The best shape of cluster for the two-orbital Hubbard model on the tetragonal lattice of chains at n = 1

Spin-½ electrons move on an infinite three-dimensional lattice. Each site i also has a second orbital, labelled i′. The bond vectors, in the lattice basis, are of two types:
  α (chains): (1,0,0), with t = 1, t′ = 0.5
  β (between chains): (0,1,0), (0,0,1), with t = 0.5, t′ = 0.25
Each site has six bonds.

  H = Σ_bonds [−t T_ij − t′ T_i′j′] + Σ_sites [U d_i + U₂ d_i′ + U′ n_i n_i′],

with T_ij = Σ_σ (c†_iσ c_jσ + h.c.), n_i = n_i↑ + n_i↓ and d_i = n_i↑ n_i↓. Here U = 4, U₂ = 4 and U′ = 4. There is n = 1 electron per site, and e is the ground-state energy per site.

Which of these clusters of four sites gives the highest lower bound on e? Sites are named by position, so 100 is the site at (1,0,0).
  (a) 000 001 010 101
  (b) 010 100 110 200
  (c) 010 100 110 210
  (d) 000 001 100 101

Bounds are rounded outwards (lower ones down, upper ones up). Gaps come from the printed numbers.

Averaging a ground state over the lattice's symmetries keeps its energy and gives equivalent terms equal means. So if a cluster operator h has the same total coefficient, for each type of term, as one cell of H − μ Σ (n_i + n_i′), then e − μ = ⟨h⟩, which is at least the lowest level λ of h over all sectors of particle number and Sᶻ. Each bound has its own best μ, and a cluster's means refer to a mixture of the lowest states of h with the right density. A cell has one α bond and two β bonds, so with the sites numbered as listed, equal weights are:
cluster | bonds | shape | weight of a bond (α, β) | of a site
(a) | α 24, β 12 13 | path | 1, 1 | 1/4
(b) | α 13 24, β 23 | path | 1/2, 2 | 1/4
(c) | α 13 34, β 23 | star | 1/2, 2 | 1/4
(d) | α 13 24, β 12 34 | 4-ring | 1/2, 1 | 1/4

Upper bounds come from trial states. Uncorrelated sites, filled at random so as to minimize just the on-site terms, have energy 0. A Hartree–Fock state in a doubled cell (local spins up to 0.37 per orbital, hardly any net spin) gives e ≤ −0.6301. Separate rods holding 1/2 of the bonds, in matrix-product states of bond dimension 120, give e ≤ −0.5993. A gap is the distance from a lower bound to −0.6301, relative to the energy 0.6301 gained over the uncorrelated sites.

Each bound is at its best μ. N lists the particle numbers in one optimal mixture, with uncertified probabilities.
cluster | equal weights | optimized weights | gap | N | seconds
(a) | −2.3247 | −2.0668 | 228% | 3 (0.05), 4 (0.90), 5 (0.05) | 22
(b) | −2.1744 | −1.9887 | 216% | 4 | 7
(c) | −2.2076 | −1.8821 | 199% | 4 | 7
(d) | −1.8832 | −1.8832 | 199% | 4 | 3

Cluster (c) is best after optimization, while with equal weights (d) is best. More bonds do not settle it: (d) has 4, against 3 in (c). Reweighting helps (c) most, by 0.3255.

The weights of (a), at μ = 0.89, round to
  h = −T_24 − 0.5 T_2′4′ − 0.77 T_12 − 0.23 T_13 − 0.38 T_1′2′ − 0.12 T_1′3′ + 0.92 d_1 + 2.25 d_2 − 0.03 d_3 + 0.86 d_4 + 1.16 d_1′ + 1.77 d_2′ + 0.28 d_3′ + 0.79 d_4′ + 0.86 n_1 n_1′ + 2.29 n_2 n_2′ + 0.02 n_3 n_3′ + 0.83 n_4 n_4′ − 0.34 n_1 − 0.53 n_2 + 0.1 n_3 − 0.12 n_4 − 0.13 n_1′ − 0.71 n_2′ + 0.06 n_3′ − 0.11 n_4′.
With 0, 1, 2, … electrons the lowest levels are about 0.00, −1.65, −2.77, −2.958, −2.957, −2.955, −2.88, −2.62, −2.23, −1.52, −0.48, 1.05, 3.09, 5.81, 8.82, 13.77, 20.44. The proved minimum gives e ≥ −2.9585 + 0.89 = −2.0685. A separate certificate, not shown, has less rounded coefficients, and its own minimum over all particle numbers gives −2.0668.

For (c), at μ = 0.59, h is the sum over rows of the coefficient times the average of the operators.
operators | equal share | mean at equal shares (uncertified) | optimized coefficient, rounded
d_i, total 4:
  d_1, d_4 | 1/2 | 0.01 | 0.37
  d_2 | 1/4 | 0.09 | 1.01
  d_3 | 1/4 | 0.15 | 2.62
d_i′, total 4:
  d_1′, d_4′ | 1/2 | 0.01 | 0.78
  d_2′ | 1/4 | 0.01 | 0.85
  d_3′ | 1/4 | 0.04 | 2.37
n_i n_i′, total 4:
  n_1 n_1′, n_4 n_4′ | 1/2 | 0.06 | 0.44
  n_2 n_2′ | 1/4 | 0.14 | 0.99
  n_3 n_3′ | 1/4 | 0.32 | 2.57
n_i, total −0.59:
  n_1, n_4 | 1/2 | 0.23 | −0.15
  n_2 | 1/4 | 0.68 | −0.15
  n_3 | 1/4 | 0.85 | −0.29
n_i′, total −0.59:
  n_1′, n_4′ | 1/2 | 0.59 | 0.16
  n_2′ | 1/4 | 0.34 | −0.13
  n_3′ | 1/4 | 0.48 | −0.62
The terms that leave no choice add −(T_13 + T_34)/2 − 0.5(T_1′3′ + T_3′4′)/2 − T_23 − 0.5 T_2′3′.
The levels are about 0.00, −1.44, −2.33, −2.465, −2.473, −2.40, −2.26, −1.89, −1.36, −0.74, 0.10, 1.16, 2.49, 5.09, 8.36, 13.90, 21.64. The proved minimum gives e ≥ −2.4728 + 0.59 = −1.8828. A separate certificate with less rounded coefficients gives −1.8821. Equal weights let ⟨n_3⟩ exceed ⟨n_1⟩ by 0.62, and the optimum brings both to about 0.58.

The gap 1.2520 of (c) splits among the terms of H by the difference of their uncertified means:
term | coefficient per site | mean in the bound | in the best trial state | part of the gap
T_ij on α bonds | −1 | 0.9116 | 0.7680 | 0.144
T_i′j′ on α bonds | −0.5 | 0.7342 | 0.0000 | 0.367
T_ij on β bonds | −1 | 1.0759 | 0.3260 | 0.750
T_i′j′ on β bonds | −0.5 | 0.7602 | 0.0000 | 0.380
d_i | 4 | 0.0568 | 0.1160 | 0.237
d_i′ | 4 | 0.0175 | 0.0000 | −0.070
n_i n_i′ | 4 | 0.1389 | 0.0000 | −0.556

Two shapes can share H, each adding its own λ. Pairing (c) with (d) gives −1.8732. No other pair was tried.

Result: −1.8732 ≤ e ≤ −0.6301, a gap of 197%. The lower bound comes from pairing (c) with (d), by a separate certificate that is not shown.

With U, U₂ and U′ tripled, the optimized bounds become (a) −1.0320, (b) −0.9832, (c) −0.8324 and (d) −0.8279, so now (d) is best.